The mean radius and kinetic energy of an electron screened by a frozen 1s cloud, for l = 1

One particle moves in the 3D continuum with H = −½∇² + V, where V = −9/r + (−1/r − 19/2) exp(−19r). Its lowest state with angular momentum l = 1 is ψ, with energy E₀. Enclose the mean radius ⟨r⟩ and the kinetic energy ⟨T⟩, using trial functions that are r exp(−κr) times a polynomial of n terms. Bounds are rounded outwards. Widths are taken from the printed bounds; other table entries, intermediate steps and diagnostics use unrounded values.

The bound τ is rounded up, except where it multiplies another number. The table's energies E and the margin after “within” are rounded up too.

The cloud's potential is positive, so V ≥ −10/r, and the second l = 1 level is at least that Coulomb problem's, β = −50/9.

Take the radial trial function φ = g = r exp(−9r/2). Averages over the density g²r² are [rᵏ exp(−μr)] = (19683/8)(k + 4)!/(9 + μ)^(k + 5). Hφ = hg, with h = −81/8 + (−1/r − 19/2) exp(−19r). So E = [h] ≈ −81/8 − 0.02401709 − 0.03259463 ≈ −10.182, and [h²] ≈ 6561/64 + 0.4863461 + 0.6600412 + 0.04739557 + 0.05747973 + 0.02323649 ≈ 103.790, which before rounding leaves the variance σ² ≈ 0.12491. By Temple and Eckart, φ's angle to ψ has tan θ ≤ τ = σ/(β − E) = 0.35342/4.6261 ≈ 0.07640.

A small angle alone does not bound an unbounded A. But expanding ⟨ψ|A|φ⟩ about either state shows that their means differ by at most τ(Δ + Δ_ψ), where Δ and Δ_ψ are the standard deviations of A in φ and ψ. For A = r, φ has ⟨A⟩ = 5/9 ≈ 0.5556 and ⟨A²⟩ = 10/27, so Δ = 0.2485. The gap limits ψ's spread: Aψ's excited part has the energy ½⟨A′²⟩, so Δ_ψ² ≤ ⟨A′²⟩/(2(β − E)) ≤ 0.3288². So ⟨A⟩ ≤ 0.5556 + 0.07640×(0.2485 + 0.3288) ≈ 0.600. From below, A ≥ 0 is enough (Weinhold): ⟨A⟩ ≥ ⟨ψ|A|φ⟩²/0.5556 ≥ (0.5556 − 0.07640×0.2485)²/(0.5556(1 + τ²)) ≈ 0.5152.

Take A = T. For l = 1, the kinetic energy T obeys T/2 − 10/r ≥ −25, so T ≤ 2(H + 25). The error δ = φ − ψ cos θ has ‖δ‖² ≤ τ²/(1 + τ²) = 0.005804 and, by Temple, ⟨δ|H − E₀|δ⟩ = E − E₀ ≤ σ²/(β − E) = 0.02701. So ⟨δ|T|δ⟩ ≤ 2(0.0270 + 0.00580×14.82) ≈ 0.226. In φ, ⟨A⟩ = 81/8 ≈ 10.12, and since √⟨A⟩ is a norm, cos θ √⟨A⟩ in ψ is within 0.476 of 3.182. That gives [7.3, 13.5].

Each row takes the round κ with the least τ, in a range set by a numerical estimate of ⟨r⟩, with round coefficients up to n = 2 and Ritz vectors beyond, all evaluated in exact rationals. The times leave out the search:
n | κ | ms | E | σ | τ | ⟨r⟩ in φ | in ψ | ⟨T⟩ in φ | in ψ
1 | 9/2 | 0.3 | −10.1816 | 0.353 | 0.0764 | 0.5556 | [0.515, 0.600] | 10.12 | [7.3, 13.5]
2 | 9/2 | 1 | −10.1807 | 0.264 | 0.0571 | 0.5426 | [0.513, 0.576] | 10.61 | [8.4, 13.1]
3 | 11/2 | 2 | −10.1828 | 0.0954 | 0.0207 | 0.5504 | [0.540, 0.563] | 10.34 | [9.5, 11.2]
4 | no smaller τ found | – | – | – | – | – | – | – | –
6 | 6 | 6 | −10.1831 | 0.0346 | 0.00748 | 0.5512 | [0.5474, 0.5556] | 10.33 | [10.03, 10.64]
8 | 13/2 | 11 | −10.1831 | 0.00334 | 0.000723 | 0.55122 | [0.55086, 0.55164] | 10.332 | [10.303, 10.362]
12 | 8 | 16 | −10.1831 | 0.000543 | 0.000118 | 0.55122 | [0.55116, 0.55130] | 10.3324 | [10.3276, 10.3371]

The last intervals are 0.025% and 0.092% of their middles wide. Finite differences (uncertified) give ⟨r⟩ = 0.5512 and ⟨T⟩ = 10.33, and the rest of the spectrum from −4.52, so β keeps 82% of the gap. The worked φ's true tan θ is 0.0093, against 0.077. For ⟨r⟩, the true Δ_ψ is 0.247, against the last row's bound of 0.329.